Weighted clusters for the spin-1/2 XXZ model on the maple-leaf lattice with the diameters of its hexagons, J = (1, 1, 1, 1), Δ = 1.5

Spins 1/2 sit on the infinite maple-leaf lattice with the diameters of its hexagons. Its 2D cell has six sites (A1 to A6), and A4(1,1) is A4 shifted by (1,1) cells. Each cell's 18 bonds form four symmetry classes:
class 1, J₁ = 1: A1–A3, A1–A6, A2–A4, A2–A5, A3–A6, A4–A5 (making triangles)
class 2, J₂ = 1: A1–A2, A3–A4(1,1), A5–A6(0,−1) (making dimers)
class 3, J₃ = 1: A1–A4(1,1), A1–A5, A2–A3(−1,−1), A2–A6, A3–A5(0,1), A4–A6(0,−1) (making hexagons)
class 4, J₄ = 1: A1–A2(1,0), A3–A4(1,2), A5–A6(1,0) (diameters, making dimers)
H = Σ J (SˣᵢSˣⱼ + SʸᵢSʸⱼ + Δ SᶻᵢSᶻⱼ) counts each bond once, with Δ = 1.5 and ħ = 1. Bound the ground-state energy per site, e.

Bounds are rounded outwards (lower ones down, upper ones up). Unless stated otherwise, gaps and percentages come from the printed numbers.

Let t₁, t₂, t₃, t₄ be the means of ⟨SˣSˣ + SʸSʸ⟩ over each class and z₁, z₂, z₃, z₄ those of ⟨SᶻSᶻ⟩ over each class. Then e = t₁ + 0.5 t₂ + t₃ + 0.5 t₄ + 1.5 z₁ + 0.75 z₂ + 1.5 z₃ + 0.75 z₄. One bond splits by its total Sᶻ, with levels −0.875, 0.125, 0.375. Term by term, e ≥ −3 × 0.875 = −2.6250.

Any state bounds e from above. These repeat a unit along the given cell vectors, perhaps with commuting or disjoint gates on top, so that interval arithmetic can evaluate them on the infinite lattice.
optimized unit | repeated by | e ≤
twelve unentangled spins | (1,2) (1,0) | −0.625 + 10⁻⁶
twelve spins with 36 commuting gates exp(−iθSᶻSᶻ), one a bond, in local axes | (1,2) (1,0) | −0.7560
one 16-site and one 8-site cluster | (2,0) (1,2) | −0.7123
one 16-site and one 2-site cluster joined by three 4-site and one 2-site gate | (1,2) (1,−1) | −0.7551

For Anderson's cluster bound, spread one cell's total couplings, 6 for t₁, 3 for t₂, 6 for t₃, 3 for t₄, 9 for z₁, 4.5 for z₂, 9 for z₃ and 4.5 for z₄, over the matching terms in a cluster, to make an operator W. Averaged over its symmetry copies, ⟨W⟩ = 6e in the ground state, so e ≥ λ/6 for its lowest eigenvalue λ. The weights can be tuned, and other terms added with weights that cancel over equivalent places, since neither changes that average. These are six of 50 clusters tried with tuned weights, each the best trade-off of bound and simplicity in its size range, except V, picked as a weaker contrast:
I, A1 with five of its six neighbours: A1, A4(1,1), A3, A6, A2, A2(1,0)
II, A1 with its six neighbours and one further site: A1, A4(1,1), A3, A6, A2, A5, A2(1,0), A6(1,0)
III, A1 with its six neighbours and three further sites: A1, A4(1,1), A3, A6, A2, A5, A2(1,0), A6(1,0), A3(0,−1), A6(0,−1)
IV, a square with eight of its eleven neighbours: A1, A5, A3(0,−1), A2(1,0), A6(1,0), A4(1,1), A6(0,−1), A4(1,0), A1(0,−1), A2, A3, A6
V, a class-1 triangle with six of its nine neighbours and three further sites: A1, A3, A6, A2, A5(0,1), A4(1,1), A5, A4(0,1), A2(1,1), A1(0,1), A6(1,0), A3(−1,−1)
VI, a square with ten of its eleven neighbours: A1, A5, A3(0,−1), A2(1,0), A6(1,0), A4(1,1), A6(0,−1), A4(1,0), A1(0,−1), A2, A4, A3, A6, A5(1,0)

The table has certified lower bounds on e, with the number of free weights in brackets. The gap is from a row's best bound to the best trial state's energy, relative to that energy's magnitude, 0.7560.
cluster | sites | bonds by class | equal weights | tuned weights | added pair terms | added four-site terms | gap | seconds
I | 6 | 3+2+2+1 | −1.1647 | −1.0148 (8) | −1.0146 (10) | −1.0103 (20) | 34% | 0.2
II | 8 | 4+2+5+2 | −1.0852 | −0.8760 (18) | −0.8691 (30) | not run | 15% | 0.5
III | 10 | 5+3+7+3 | −1.0069 | −0.8670 (28) | −0.8582 (58) | not run | 14% | 3
IV | 12 | 8+4+8+3 | −0.9804 | −0.8544 (38) | −0.8429 (90) | not run | 11% | 17
V | 12 | 6+3+9+3 | −1.0206 | −0.9731 (6) | −0.9588 (12) | not run | 27% | 2
VI | 14 | 12+4+9+3 | −0.9957 | −0.8468 (48) | not run | not run | 12% | 28
On IV, tuned weights close 56% of the gap from −0.9804 and added pair terms 5.1%. The 10 sites of III beat the 12 of V by 0.1006.

Number the sites of V from 1 to 12. Each row's terms share its weight evenly.
for | terms | equal weight | mean in a ground state of that W | tuned weight
t₁ | 1–2, 1–3, 2–3 | 3 | −0.159 | 3
t₁ | 4–7, 5–8, 6–9 | 3 | −0.176 | 3
t₂ | 1–4, 2–6, 3–5 | 3 | −0.098 | 3
t₃ | 1–6, 2–5, 3–4 | 2 | −0.170 | 1.4
t₃ | 1–7, 2–9, 3–8 | 2 | −0.088 | 4.5
t₃ | 4–12, 5–10, 6–11 | 2 | −0.211 | 0.1
t₄ | 7–11, 8–12, 9–10 | 3 | −0.355 | 3
z₁ | 1–2, 1–3, 2–3 | 4.5 | −0.082 | 5
z₁ | 4–7, 5–8, 6–9 | 4.5 | −0.106 | 4
z₂ | 1–4, 2–6, 3–5 | 4.5 | −0.044 | 4.5
z₃ | 1–6, 2–5, 3–4 | 3 | −0.101 | 2.5
z₃ | 1–7, 2–9, 3–8 | 3 | −0.058 | 6.7
z₃ | 4–12, 5–10, 6–11 | 3 | −0.133 | −0.2
z₄ | 7–11, 8–12, 9–10 | 4.5 | −0.200 | 4.5
Equal weights let t₃ be −0.211 on 4–12 but −0.088 on the equivalent 1–7. Tuning gives these two terms the weights 0.033 and 1.5, and both means become −0.202 in a mixture of the tuned W's lowest states. For total Sᶻ = 0, 1, 2, 3, 4, W's lowest levels are −5.8381, −5.7193, −5.2243, −4.4342, −1.4077, and no other sector goes below the least of them. With these rounded weights, interval Cholesky factorization proves W ≥ −5.8382, so e ≥ −0.9731.

That optimum still tells apart operators that the lattice makes equivalent. Added terms equalize the sets (a), (b) and (c) in turn, each the best of up to four tried, using three of the six further free weights.
set | added terms | mean just before its turn | weight
(a) | SˣSˣ + SʸSʸ on 1–5, 2–4, 3–6 | 0.107 | 1.2
(a) | SˣSˣ + SʸSʸ on 7–12, 8–10, 9–11 | 0.044 | −1.2
(b) | Sᶻ₁Sᶻ₅, Sᶻ₂Sᶻ₄, Sᶻ₃Sᶻ₆ | 0.062 | 1.4
(b) | Sᶻ₉Sᶻ₁₁, Sᶻ₈Sᶻ₁₀, Sᶻ₇Sᶻ₁₂ | 0.034 | −1.4
(c) | Sᶻ₁Sᶻ₁₁, Sᶻ₂Sᶻ₁₀, Sᶻ₃Sᶻ₁₂ | 0.102 | 1.2
(c) | Sᶻ₄Sᶻ₈, Sᶻ₆Sᶻ₇, Sᶻ₅Sᶻ₉ | 0.094 | −1.2
The 14 earlier weights are now 3.5, 2.5, 3, 1.6, 4.3, 0.1, 3, 6.6, 2.4, 4.5, 2.8, 6.3, −0.1, 4.5. With this rounding, W ≥ −5.7607, so e ≥ −0.9602, a gain of 0.0129. With unrounded weights, the three steps bring 65.8%, 27.6% and 6.6% of the gain. The table's −0.9588 comes from a separate certificate, with all twelve free weights tuned to seven decimals.

The best lower bound is the table's entry for IV with added pair terms, whose certificate isn't printed. So −0.8429 ≤ e ≤ −0.7560, which is 0.1310 to 0.2179 below the unentangled state's −0.625.
uncertified mean | optimum of cluster IV | best trial state | difference × coefficient in e
t₁ | −0.0929 | −0.0511 | 0.0418
t₂ | −0.0219 | −0.0134 | 0.0043
t₃ | −0.1871 | −0.0987 | 0.0884
t₄ | −0.2337 | −0.1251 | 0.0543
z₁ | −0.0676 | −0.0728 | −0.0078
z₂ | 0.0094 | 0.0562 | 0.0351
z₃ | −0.1435 | −0.2061 | −0.0939
z₄ | −0.1672 | −0.2144 | −0.0354
The last column adds up to 0.0868, which differs from cluster IV's gap of 0.0869 owing to rounding.

Retuning cluster IV, without added terms, at other values of Δ gives these bounds, beside some of its uncertified means:
Δ | e ≥ | z₁ | z₂ | z₃ | z₄
0 | −0.5392 | −0.03 | −0.001 | −0.06 | −0.08
0.5 | −0.6155 | −0.05 | −0.01 | −0.08 | −0.10
1 | −0.7205 | −0.06 | −0.01 | −0.11 | −0.13
2 | −1.0115 | −0.08 | 0.03 | −0.18 | −0.19
2.5 | −1.1848 | −0.08 | 0.05 | −0.20 | −0.21
3.5 | −1.5588 | −0.08 | 0.07 | −0.22 | −0.23
Used as a trial state at another Δ, the original ground state has energy e + (z₁ + 0.5 z₂ + z₃ + 0.5 z₄)(Δ − 1.5), which can't be below that row's bound. Since e ≤ −0.7560, Δ = 3.5 gives z₁ + 0.5 z₂ + z₃ + 0.5 z₄ ≥ (−1.5588 + 0.7560)/2 ≥ −0.402 and Δ = 0 gives z₁ + 0.5 z₂ + z₃ + 0.5 z₄ ≤ (−0.5392 + 0.7560)/(−1.5) ≤ −0.144.